Stretching zero-point energy of chlorodifluoro(chloromethyl)silane

Consider the 7 bonds of chlorodifluoro(chloromethyl)silane (SMILES F[Si](F)(Cl)CCl), with the dihedral Cl–Si–C–Cl near 60°, leaving out all other motion: 1 is Si–Cl (2.040 Å, a = 1.51 Å⁻¹); 2 is C–Si (1.866 Å, a = 1.53 Å⁻¹); 3 is C–Cl (1.804 Å, a = 1.63 Å⁻¹); 4 is Si–F (1.612 Å, a = 1.77 Å⁻¹); 5 is Si–F (1.608 Å, a = 1.76 Å⁻¹); 6 is C–H (1.100 Å, a = 1.95 Å⁻¹); 7 is C–H (1.101 Å, a = 1.95 Å⁻¹). With Δrᵢ a bond's extension and aᵢ its Morse parameter, let xᵢ = aᵢΔrᵢ ∈ ℝ, pᵢ = −i∂/∂xᵢ and yᵢ = 1 − exp(−xᵢ). Wilson's kinetic matrix and B3LYP/def2-SVP force constants, rounded and without couplings under 0.4%, give symmetric matrices g and f. In cm⁻¹, H = p·gp + y·fy, with

p·gp = 2.47p₁² + 4.7p₂² + 5.01p₃² + 4.67p₄² + 4.62p₅² + 68.9(p₆² + p₇²) − 1.1(p₁p₂ + p₁p₅ + p₂p₅ + p₄p₅) − (p₁p₄ + p₂p₄) − 2.5p₂p₃ − 3p₂p₆ − 2.9p₂p₇ − 2.8(p₃p₆ + p₃p₇) − 3.3p₆p₇,
y·fy = 36100y₁² + 33100y₂² + 31300y₃² + 46000y₄² + 47400y₅² + 35400y₆² + 35200y₇² + 1200(y₁y₂ + y₂y₄) + 530(y₁y₃ + y₂y₆) + 2500y₁y₄ + 2600y₁y₅ + 2300y₂y₃ + 1100y₂y₅ + 630y₂y₇ + 720y₃y₄ + 480y₃y₅ + 1000y₃y₆ + 980y₃y₇ + 1900y₄y₅.

Bound its lowest eigenvalue E. All claims are about this model, not about experiment.

Bounds, including any figure marked "at least", are rounded outwards (lower ones down, upper ones up); within lower bounds, ε and d·η/2 are rounded up, and the bonds' energies down. The percentages below come from the printed numbers.

Uncoupled, each bond would be a Morse oscillator with energy √(gᵢᵢfᵢᵢ) − gᵢᵢ/4, in all 297.991 + 393.249 + 394.744 + 462.319 + 466.807 + 1544.524 + 1540.106 = 5099.740. Since |2gᵢⱼpᵢpⱼ| ≤ ε(gᵢᵢpᵢ² + gⱼⱼpⱼ²) for ε = |gᵢⱼ|/√(gᵢᵢgⱼⱼ), and likewise for f, paying for the cross terms leaves the shares (0.527, 0.189, 0.59, 0.626, 0.599, 0.816, 0.819) of the gᵢᵢ and (0.911, 0.898, 0.908, 0.922, 0.926, 0.976, 0.975) of the fᵢᵢ. So E ≥ 206.57 + 162.26 + 289.1 + 351.38 + 347.82 + 1379.68 + 1377.52 = 4114.33, and with one quantum in bond 2 the next level is at least 4437.54.

Completing a square with any vector field F(x) gives p·gp ≥ div F − F·g⁻¹F. Take F = N(y − η) for a matrix N with diagonal d, so that div F = Σdᵢ(1 − yᵢ), and put η = f⁻¹d/2. What remains is a quadratic form, and

E ≥ tr N − d·η/2 whenever f − Nᵀg⁻¹N ⪰ 0.

For N = diag(207.1, 207.6, 282.4, 376.6, 373.3, 1463.6, 1461.2) that matrix has the pivots 16800, 21800, 13300, 11900, 9650, 2500, 3.42, and E ≥ 4371.8 − 32.66. The choice N = √(gf) makes the matrix vanish. Its trace is half the sum of the harmonic frequencies 538.4, 691.1, 848.1, 923.3, 975.6, 3081.0, 3156.5, which before their rounding is at least 5106.962. It has d = (292.24, 383.69, 389.09, 460.06, 464.16, 1561.07, 1556.66) and η = (0.00360, 0.00500, 0.00522, 0.00470, 0.00462, 0.0219, 0.0220), whose unrounded values give d·η/2 ≤ 38.896.

From above, take the product of exp(−bᵢ(1 − mᵢ)xᵢ + bᵢyᵢ), with b = (120.9, 83.92, 79.04, 99.25, 101.3, 22.67, 22.6) and means ⟨y⟩ = m = (0.00368, 0.00516, 0.00532, 0.00473, 0.00465, 0.0219, 0.022). Its energy is 2530.79 (kinetic) + 2530.70 (variances) + 39.00 (m·fm). Ritz's method multiplies it by polynomials in y. Each distance below is to the best opposite bound, 5068.066 or 5068.139, relative to the anharmonic correction 38.896.

method | bound | distance | time
N diagonal | ≥ 4339.14 | 1870% | 30 ms
N on bonds that meet (31 entries) | ≥ 5065.0 | 8.1% | 70 ms
N full (49 entries) | ≥ 5068.066 | 0.19% | 30 ms
degree 0 (1 function) | ≤ 5100.5 | 83% | 50 ms
degree 2 (36 functions) | ≤ 5069.7 | 4.2% | 70 ms
degree 4 (330 functions) | ≤ 5068.21 | 0.37% | 80 ms
degree 6 (1716 functions) | ≤ 5068.142 | 0.20% | 100 ms
degree 8 (6435 functions) | ≤ 5068.139 | 0.19% | 300 ms

Temple's inequality cannot start, since 4437.54 is 631 below the trial energy. So 5068.066 ≤ E ≤ 5068.139 for chlorodifluoro(chloromethyl)silane, and the uncoupled value is too high by at least 31.

Forcing some entries of N to zero, and maximizing its trace again, shows what the 5 kinds of pair with the largest |NᵢⱼNⱼᵢ| are worth; the loss is the fall in the lower bound. Couplings are relative to the geometric mean of the diagonal, and the correlation of the y's is the Ritz state's.

pairs | bonds | in g | in f | correlation | loss
(2,3) | C–Si, C–Cl | −0.258 | 0.036 | −0.154 | 91
(1,2) | Si–Cl, C–Si | −0.161 | 0.017 | −0.097 | 52
(1,5) | Si–Cl, Si–F | −0.163 | 0.031 | −0.100 | 54
(2,5) | C–Si, Si–F | −0.118 | 0.014 | −0.070 | 45
(4,5) | Si–F, Si–F | −0.118 | 0.020 | −0.072 | 49

For other masses, recalculate the full N, and the Ritz value at degree 8 with b and m adapted to the new g. A deuteron on bond 6 makes g₆₆ = 37.12 and 4658.280 ≤ E ≤ 4658.359. A deuteron on bond 7 makes g₇₇ = 37.12 and 4659.516 ≤ E ≤ 4659.594. In this model deuterium therefore prefers bond 6 (C–H), by at least 1.1 cm⁻¹.

Gaps and ratios use the printed bounds unless stated. Intermediate decimals and uncertified values are each rounded from full precision. The final lower bound is that of the full N, kept to eight decimals.